Exactly solvable pieces for the mixed-spin (1/2, 2) Heisenberg model on a bond-depleted square lattice, J = (1, 1)

Spins 1/2 (A sites) and 2 (B sites) sit on an infinite square lattice with 1/4 of its bonds removed. Its 2D cell has eight sites (A1 to A4, B1 to B4), and A3(1,0) is A3 shifted by (1,0) cells. Each cell's twelve bonds form two symmetry classes:
class 1, J₁ = 1: A1–B1, A1–B4, A2–B2, A2–B3, A3–B2, A3–B3, A4–B1, A4–B4 (making squares)
class 2, J₂ = 1: A1–A2, A1–A3(1,0), A2–A4(0,1), A3–A4(−1,1) (making squares)
H = Σ J Sᵢ·Sⱼ counts each bond once, with ħ = 1. Bound the ground-state energy per site, e.

Decimal bounds are rounded outwards (lower ones down, upper ones up). Gaps and percentages come from the printed numbers.

Let cₖ be the mean of ⟨S·S⟩ over class k. The classes have 1 and 1/2 bonds per site, so e = c₁ + (1/2)c₂. An operator inequality on a small piece, averaged over its symmetry copies, constrains c₁ and c₂ in any state. Minimizing e under such constraints gives a lower bound. A piece's sites are numbered as listed, and a sum of spins shares its letter with its quantum number.

Single bonds allow −3/2 ≤ c₁ ≤ 1 for spins 1/2 and 2 and −3/4 ≤ c₂ ≤ 1/4 for spins 1/2 and 1/2, so e ≥ −15/8, with the optimum c = (−3/2, −3/4).

Stars.
(a) On the three-arm star {A1, A2, B1, B4}, K = S₂+S₃+S₄ and T = S₁+K give S₁·K = (1/2)T(T+1) − (1/2)K(K+1) − 3/8, with minimum −11/4 at (K, T) = (9/2, 4) (next −9/4 at (7/2, 3), then −7/4 at (5/2, 2)). Its bonds 1–3, 1–4 (class 1) and 1–2 (class 2) give 2c₁ + c₂ ≥ −11/4, which the last optimum's −15/4 violates.
By (a), e = (1/2)(2c₁ + c₂) ≥ −11/8, now at c = (−5/4, −1/4).

Complete multipartite pieces.
(b) On the square {A1, A4, B1, B4} (opposite corners first), K = S₁+S₂, L = S₃+S₄ and T = K+L give K·L = (1/2)T(T+1) − (1/2)L(L+1) − (1/2)K(K+1), with minimum −5 at (K, L, T) = (1, 4, 3) (next −4 at (1, 3, 2)). Its four bonds of class 1 give 4c₁ ≥ −5, which the last optimum's −5 just meets.
They gain nothing, as c = (−5/4, −1/4) still satisfies both inequalities kept for these pieces. The other is 4c₂ ≥ −2, from equal weights on the square {A1, A4(0,1), A2, A3(1,0)} (opposite corners first).

Trial states give upper bounds.
Put A2, A3, B1 and B4 down and A1, A4, B2 and B3 up in every cell. Then 8 of 8 and 4 of 4 bonds are antiparallel, so c = (−1, −1/4) and e ≤ −9/8 = −1.125.
On each antiparallel bond, with i up and j down, now apply exp(−2iθ SˣᵢSʸⱼ), and write s = sin θ, u = cos θ. These gates commute, and a partner of spin S shortens a site's mean spin by u^(2S). Summing 2S over a site's partners gives m = 10 (A1, A2, A3, A4) and 2 (B1, B2, B3, B4). With g = uᵐ⁻¹, a gated bond's ⟨S·S⟩ is multiplied by gᵢgⱼ + s(gᵢ + gⱼ):
  c₁ = −u¹⁰ − su − su⁹
  c₂ = −(1/4)u¹⁸ − (1/2)su⁹
At s = 0.17, c ≈ (−1.1801, −0.2665) and e ≤ −1.3133.
Or isolate the squares {A1, A4, B1, B4} and {A2, A3, B2, B3}, repeated in every cell. Rotation-averaged ground states make all other bonds vanish. On {A1, A4, B1, B4}, the levels are those of (b). So e ≤ (−2 × 5)/8 = −5/4 = −1.25.

Each row keeps the pieces above it, except in the last column. Gaps run from the exact fractions above to the −1.3133 of the gated state, relative to its magnitude.
pieces added | inequalities kept for these pieces (the strongest for each left side) | e ≥ | gap | e ≥ from these and single bonds
single bonds | 4 | −1.8750 | 43% | −1.8750
stars | 5 | −1.3750 | 4.7% | −1.3750
complete multipartite pieces | 2 | −1.3750 | 4.7% | −1.5000
The last column also rests on:
  for complete multipartite pieces, e = (1/4)(4c₁) + (1/8)(4c₂) ≥ −5/4 − 1/4 = −3/2
Of the inequalities kept in all rows together, four aren't printed above, as no bound in the table needs them.

So −1.3750 ≤ e ≤ −1.3133. With e ≤ −1.3133, single bonds and the lettered inequalities force −1.250 ≤ c₁ ≤ −0.938; c₂ ≤ −0.126.